A two-electron InN quantum dot in a magnetic field

Two electrons move in a continuous plane with ħω₀ = 1 meV of parabolic confinement and a perpendicular field of 0.4 T. InN is modelled by one band with m* = 0.07, dielectric constant 15 and |g*| = 1.7, taking 1 hartree = 27211.4 meV and μ_B = 0.057884 meV/T as exact. Is the ground state a singlet or a triplet?

Bounds on ε, on energies and on the fields at which levels change order are rounded outwards (lower ones down, upper ones up). Percentages come from the printed bounds.

In meV, ½ħω_c = 0.057884 × 0.4/0.07 = 0.330766, ħω = √(1² + 0.330766²) = 1.05328, and the effective hartree is 27211.4 × 0.07/15² = 8.46577. So the relative motion is p² + r²/4 + λ/r with λ = √(8.46577/1.05328) = 2.83505. If λ/r raises its lowest level of angular momentum m by ε, the energy is 1.05328(2 + m + ε) − 0.330766m, less 1.7 × 0.057884 × 0.4 = 0.039361 for the triplets of odd m. Only m ≥ 0 can win.

In the free state, Bazley gives ε ≥ min(λ/⟨r⟩, 2), and first order ε ≤ λ⟨r⟩/(2m + 1). The tangent 1/r ≥ 3/2a − r²/2a³ leaves an oscillator.
m | ⟨r⟩ | Bazley | a | tangent | first order
0 | √(π/2) | 2.000 | 2 | 2.1263 + 1(√0.2912 − 1), so 1.665 | 3.554
1 | (3/2)√(π/2) | 1.508 | 2.3 | 1.8489 + 2(√0.5340 − 1), so 1.310 | 1.777
2 | (15/8)√(π/2) | 1.206 | 2.7 | 1.5750 + 3(√0.7119 − 1), so 1.106 | 1.333

Now let f be that state times n powers of r. Rayleigh–Ritz gives upper bounds, and the inner projection λ/r ≥ λ|g⟩⟨g|r|g⟩⁻¹⟨g|, on the functions g = (free Hamiltonian − energy)f, gives lower ones.
m | at λ = 0 | simple bounds | n = 8
0 | 2.107 | [4.213, 5.850] | [4.45037, 4.45038]
1 | 2.790 | [4.378, 4.662] | [4.43896, 4.43897]
2 | 3.552 | [4.821, 4.956] | [4.87078, 4.87079]
The tangent at a = 3 puts m = 3 above 5.259 even with the Zeeman term, and rises by about 0.61 for each further m. So the ground state is the m = 1 triplet, with the m = 0 singlet 0.01140 to 0.01142 meV higher. Of the listed m, the simple bounds would leave m = 0 and 1 open.

The first five m have these energies at other fields, where a higher m may lie lower.
B (T) | ħω | λ | m = 0 | m = 1 | m = 2 | m = 3 | m = 4
0 | √(1 + 0²) = 1.000 | 2.910 | [4.267, 4.268] | [4.602, 4.603] | [5.283, 5.284] | [6.096, 6.097] | [6.970, 6.971]
0.1 | √(1 + 0.08269²) = 1.003 | 2.905 | [4.279, 4.280] | [4.523, 4.524] | [5.134, 5.135] | [5.857, 5.858] | [6.662, 6.663]
0.2 | √(1 + 0.16538²) = 1.0136 | 2.890 | [4.314, 4.315] | [4.470, 4.471] | [5.016, 5.017] | [5.655, 5.656] | [6.397, 6.398]
0.6 | √(1 + 0.4961²) = 1.116 | 2.754 | [4.664, 4.665] | [4.496, 4.497] | [4.833, 4.834] | [5.194, 5.195] | [5.740, 5.741]
0.8 | √(1 + 0.6615²) = 1.199 | 2.657 | [4.943, 4.944] | [4.628, 4.629] | [4.885, 4.886] | [5.135, 5.136] | [5.613, 5.614]
1.2 | √(1 + 0.9923²) = 1.409 | 2.451 | [5.636, 5.637] | [5.051, 5.052] | [5.188, 5.189] | [5.257, 5.258] | [5.640, 5.641]

These selected pairs of levels provably change order:
m | n | between (T) | width/upper end | time
0 and 1 | 2 | 0.31 and 0.64 | 52% | 0.35 s
0 and 1 | 3 | 0.38582 and 0.38611 | 0.075% | 0.27 s
0 and 1 | 4 | 0.38592 and 0.38594 | 0.0052% | 0.23 s
1 and 3 | 8 | 1.55594 and 1.55595 | 0.00064% | 0.23 s
1 and 2 | 8 | 1.92367 and 1.92368 | 0.00052% | 0.22 s